The hyperfine ground state of a colour centre with 12 nuclei

A spin 1/2, S₁, has H = Σ A S₁·I (model values, MHz) with 1 × ¹⁴N (I = 1, A = 15), 6 × ¹³C (I = 1/2, A = 12), 2 × ¹³C (I = 1/2, A = 8) and 3 × ¹³C (I = 1/2, A = 1). Bound the lowest energy E₀.

Bounds are rounded outwards (lower ones down, upper ones up), term by term in the sums for δ. Errors come from the printed bounds.

E₀ is at least the sum of the minima of H's parts, and for spins a ≤ b a dot product lies between −a(b+1) and ab. Nucleus by nucleus, E₀ ≥ −15×(1/2)×(1 + 1) − 6×12×(1/2)×(1/2 + 1) − 2×8×(1/2)×(1/2 + 1) − 3×1×(1/2)×(1/2 + 1) = −83.25.

Call the groups' total spins S₂ to S₅. A star of bonds has no sign problem, so by Perron–Frobenius the ground state has each at its largest size, K = 1 for S₂, 6×1/2 = 3 for S₃, 2×1/2 = 1 for S₄ and 3×1/2 = 3/2 for S₅. Lieb–Mattis gives its total spin, S = |1 + 3 + 1 + 3/2 − 1/2| = 6. The collinear state gives E₀ ≤ −(1/2)×(15×1 + 12×3 + 8×1 + 1×3/2) = −30.25, and group by group E₀ ≥ −15×(1/2)×(1 + 1) − 12×(1/2)×(3 + 1) − 8×(1/2)×(1 + 1) − 1×(1/2)×(3/2 + 1) = −48.25.

Slice the couplings into nested layers, each with one coupling to a sum of spins S(…):
  3 S₁·S₂ ≥ −3×(1/2)×(1 + 1) = −3
  4 S₁·S(2,3) ≥ −4×(1/2)×(4 + 1) = −10
  7 S₁·S(2,3,4) ≥ −7×(1/2)×(5 + 1) = −21
  S₁·S(2,3,4,5) ≥ −1×(1/2)×(13/2 + 1) = −3.75
So E₀ ≥ −37.75.

For spin 1/2 and A > 0 the ground state has every group up and the central spin down, mixed with single flip-flops. Its energy is −ΣAK/2 − δ, where the secular equation reads δ = Σ A²K/(2ΣAK + 2δ − A). Here 2ΣAK = 121 and A²K = 15²×1 = 225, 12²×3 = 432, 8²×1 = 64, 1²×3/2 = 1.5. The right side falls with δ, so upper and lower bounds alternate, starting from half the largest A:
  δ ≤ 7.5 gives δ ≥ 225/121 + 432/124 + 64/128 + 1.5/135 ≥ 1.859 + 3.483 + 0.5 + 0.011 = 5.853
  δ ≥ 5.853 gives δ ≤ 225/117.706 + 432/120.706 + 64/124.706 + 1.5/131.706 ≤ 1.912 + 3.579 + 0.514 + 0.012 = 6.017
  δ ≤ 6.017 gives δ ≥ 225/118.034 + 432/121.034 + 64/125.034 + 1.5/132.034 ≥ 1.9062 + 3.5692 + 0.5118 + 0.0113 = 5.9985
  δ ≥ 5.9985 gives δ ≤ 225/117.997 + 432/120.997 + 64/124.997 + 1.5/131.997 ≤ 1.9069 + 3.5704 + 0.5121 + 0.0114 = 6.0008
So E₀ ≥ −(121/4 + 6.0008) = −36.2508, and E₀ ≤ −36.2485.

From above, couple spins of sizes a and b to c (a ⊗ b → c), step by step. In a coupled state Sᵢ acts as gᵢS(X) (projection theorem), with g = 1 at first. Joining X to Y adds the energy G times the product S(X)·S(Y), where G = Σ A gᵢgⱼ over the bonds between them:
  Align S(2,3,4) to 5: g = 1/5 for spin 1 and 3/5 for spin 3.
  S₁ with S(2,3,4), 1/2 ⊗ 5 → 9/2: product (24.75 − 0.75 − 30)/2 = −3, G = 15×(1/5) + 12×(3/5) + 8×(1/5) = 11.8, energy −35.4; g scales by (0.75 − 3)/24.75 = −1/11 and 12/11.
  S(1,2,3,4) with S₅, 9/2 ⊗ 3/2 → 6: product (42 − 24.75 − 3.75)/2 = 6.75, G = 1×(−1/11) = −1/11, energy −27/44.
So E₀ ≤ −35.4 − 27/44 = −7923/220, with S = 6.

Diagonalizing 5 states certifies −36.2504 ≤ E₀ ≤ −36.2503 MHz. Measured from the upper end, and relative to the 6.0003 that it gains below the collinear state, the errors are 783% for nuclei, 200% for groups, 25% for layers, <0.01% for δ's lower bound on E₀ and 3.9% for the coupled state. At total Sᶻ = 6, ⟨Sᶻ⟩ ≈ −0.409 for S₁, 0.971 for S₂, 2.946 for S₃, 0.993 for S₄ and 1.500 for S₅, which add up to it apart from rounding.